Electrons at fillings 1/7, 3/10 and 3/7 of graphene's N = 3 Landau level, with Rytova–Keldysh screening

Spin-polarized electrons on the infinite plane are confined to graphene's N = 3 Landau level, with ν particles per flux quantum. Lengths are in magnetic lengths ℓ, and energies in e²/ℓ. The sheet is polarizable, with screening length 0.6. The pair potential is v(r) = ∫₀^∞ exp(−z) dz/√(r² + 0.36z²), with transform v̂(k) = 2π/(k(1 + 0.6k)). The level's form factor is F = 1 − (5/4)x + (1/4)x² − (1/96)x³, with x = k². We bound ε, the least interaction energy per particle less the uniform mean field, in this projected model.

Bounds are rounded outwards: lower ones and their terms down, and upper ones (the trial states' energies) up. Gaps and percentages come from the printed numbers.

The guiding centres Rⱼ have a structure factor s = ⟨|Σⱼ exp(ik·Rⱼ)|²⟩/N ≥ 0, averaged over angles and without the mean density's peak. Write x = k² and [f] = ∫s f exp(−x/2) dx. A particle has on average aₘ = 2ν − 2(−1)ᵐ + [Lₘ] ≥ 0 partners of relative angular momentum m, with Laguerre's Lₘ(x). The statistics make aₘ = 0 for even m. With U = (1 − (5/4)x + (1/4)x² − (1/96)x³)² v̂/(4π), ε = ε₀ + [U]/2, where ε₀ = −½∫U exp(−x/2) dx = −0.23812, rounded down. Since s ≥ 0, any W ≤ U has [W] ≤ [U]. A certificate is a W whose moment the constraints bound from below. Interval arithmetic proves each inequality for all x > 0.

Those are the pair constraints. For three-fermion operators O, ⟨O†O + OO†⟩ ≥ 0 gives matrix conditions on the same unknowns. T2 is for a pair with odd m and a hole with angular momentum j about it, up to some m + j. Its diagonal is aₘ/4 + [ψ] ≥ 1, where ψ = 2(i!/(i + l)!) xˡ Lᵢ⁽ˡ⁾(x)² exp(−x/2), i = min(m, j) and l = |m − j|. T1 is for three particles, up to some total angular momentum, and starts with 3a₁ + a₃ ≥ 16 − 16/(3ν).

ν = 1/7.
W = 0.0343L₀ + 0.0104L₂ + 0.0111L₃ + 0.0182L₄ + 0.0174L₅ + 0.0098L₆ + 0.0032L₇ = 0.1044 − 0.2951x + 0.5411x²/2 − 0.5659x³/6 + 0.3642x⁴/24 − 0.1434x⁵/120 + 0.0322x⁶/720 − 0.0032x⁷/5040 ≤ U

x | 0.5 | 1.1 | 2 | 4.1 | 7 | 9.7 | 15
U | 0.09446 | 0.00218 | 0.06508 | 0.04573 | 0.06277 | 0.4676 | 0.4343
W | 0.01361 | 0.00199 | 0.04921 | 0.04572 | 0.03448 | 0.4645 | −0.05393

So [W] = 0.082 − 0.2088ν + 0.0111a₃ + 0.0174a₅ + 0.0032a₇, and ε ≥ −0.23812 + 0.02608 = −0.21204.

ν = 3/10.
W = 0.027L₀ + 0.01L₂ + 0.0079L₃ + 0.0141L₄ + 0.0133L₅ + 0.0071L₆ + 0.0017L₇ = 0.0811 − 0.2211x + 0.3935x²/2 − 0.3988x³/6 + 0.2466x⁴/24 − 0.0916x⁵/120 + 0.019x⁶/720 − 0.0017x⁷/5040 ≤ U

x | 0.5 | 1 | 2 | 5 | 7 | 11 | 15
U | 0.09446 | 0.00003 | 0.06508 | 0.00871 | 0.06277 | 0.6664 | 0.4343
W | 0.01205 | −0.00018 | 0.03579 | 0.00845 | 0.04386 | 0.6658 | 0.1788

So [W] = 0.0706 − 0.1622ν + 0.0079a₃ + 0.0133a₅ + 0.0017a₇, and ε ≥ −0.23812 + 0.01097 = −0.22715.

ν = 3/7. Use T2 for m = 3 and j = 2, with ψ = (2/3)x(3 − 3x + (1/2)x²)² exp(−x/2). The optimum with pair constraints alone violates it, with a₃/4 + [ψ] = 0.864.
W = 0.009L₀ + 0.00159L₂ + 0.003805L₃ + 0.00666L₄ + 0.00547L₅ + 0.00257L₆ + 0.00022L₇ + 0.01522ψ = 0.029315 − 0.085545x + 0.150835x²/2 − 0.144245x³/6 + 0.08026x⁴/24 − 0.02551x⁵/120 + 0.00411x⁶/720 − 0.00022x⁷/5040 + 0.01522ψ ≤ U

x | 0.5 | 1 | 2 | 4 | 7.2 | 10 | 15.2
U | 0.09446 | 0.00003 | 0.06508 | 0.05051 | 0.08205 | 0.5188 | 0.3881
W | 0.01303 | −0.00018 | 0.02210 | 0.02178 | 0.08202 | 0.4916 | 0.3807

So [W] = 0.03587 − 0.05863ν + 0.00547a₅ + 0.00022a₇ + 0.01522(a₃/4 + [ψ] − 1), and ε ≥ −0.23812 + 0.00537 = −0.23275.

Upper bounds come from Hartree–Fock states. Uniform occupation gives νε₀, and each density wave adds its direct energy less its exchange.

State | ν = 1/7 | ν = 3/10 | ν = 3/7
uniform occupation | −0.0340 | −0.0714 | −0.1020
stripes | −0.1690 (period 6.9) | −0.1973 (period 6.6) | −0.2089 (period 6.7)
triangular Wigner crystal | −0.1952 | −0.1857 | −0.1950
triangular crystal of 2-particle bubbles | −0.1695 | −0.2058 | −0.2016
triangular crystal of 3-particle bubbles | −0.1155 | −0.2034 | −0.2110
triangular crystal of 4-particle bubbles | – | −0.1828 | −0.2093
triangular crystal of 5-particle bubbles | – | −0.1546 | −0.2008

Optimized lower bounds follow, first from the pair constraints up to a given m, and last with one group of them left out.

Constraints | ν = 1/7 | ν = 3/10 | ν = 3/7 | Time
s ≥ 0 alone | −0.2382 | −0.2382 | −0.2382 | –
m ≤ 1 | −0.2382 | −0.2382 | −0.2382 | 0.1 s
m ≤ 3 | −0.2382 | −0.2382 | −0.2382 | 0.1 s
m ≤ 5 | −0.2302 | −0.2347 | −0.2367 | 0.06 s
m ≤ 7 | −0.2119 | −0.2270 | −0.2335 | 0.07 s
m ≤ 11 | −0.2079 | −0.2264 | −0.2329 | 0.1 s
m ≤ 15 | −0.2079 | −0.2263 | −0.2328 | 0.2 s
m ≤ 19 | −0.2078 | −0.2263 | −0.2328 | 0.2 s
pairs and T1 to 15 | −0.2078 | −0.2263 | −0.2278 | 0.3 s
pairs and T2 to 4 | −0.2078 | −0.2259 | −0.2323 | 0.2 s
pairs and T2 to 10 | −0.2078 | −0.2226 | −0.2263 | 0.4 s
pairs and T1 to 15 and T2 to 16 | −0.2075 | −0.2220 | −0.2253 | 1.8 s
m ≤ 19 without the statistics' zeros | −0.2078 | −0.2264 | −0.2335 | –
m ≤ 19 without aₘ ≥ 0 | −0.2377 | −0.2378 | −0.2379 | –

With gaps relative to the best trial state's gain over uniform occupation:
At ν = 1/7, −0.2075 ≤ ε ≤ −0.1952 (7.6%); T1 and T2 close 2.4% of the gap that pairs leave.
At ν = 3/10, −0.2220 ≤ ε ≤ −0.2058 (12%); T1 and T2 close 21% of the gap that pairs leave.
At ν = 3/7, −0.2253 ≤ ε ≤ −0.2110 (13%); T1 and T2 close 34% of the gap that pairs leave.

The first amplitudes at the relaxations' optima are uncertified, and 0 means under 0.0005.

m | 1 | 3 | 5 | 7
pseudopotential Vₘ | 0.324 | 0.284 | 0.251 | 0.206
ν = 1/7: aₘ with pair constraints | 0 | 0 | 0 | 0
with T1 and T2 | 0 | 0 | 0 | 0
in the best trial state | 0.0005 | 0.01 | 0.10 | 0.39
ν = 3/10: aₘ with pair constraints | 1.31 | 0 | 0 | 0
with T1 and T2 | 1.26 | 0.11 | 0 | 1.00
in the best trial state | 1.02 | 0.20 | 0.74 | 1.33
ν = 3/7: aₘ with pair constraints | 2.04 | 0.59 | 0 | 1.83
with T1 and T2 | 1.75 | 0.90 | 0.52 | 2.05
in the best trial state | 1.57 | 1.04 | 1.22 | 1.71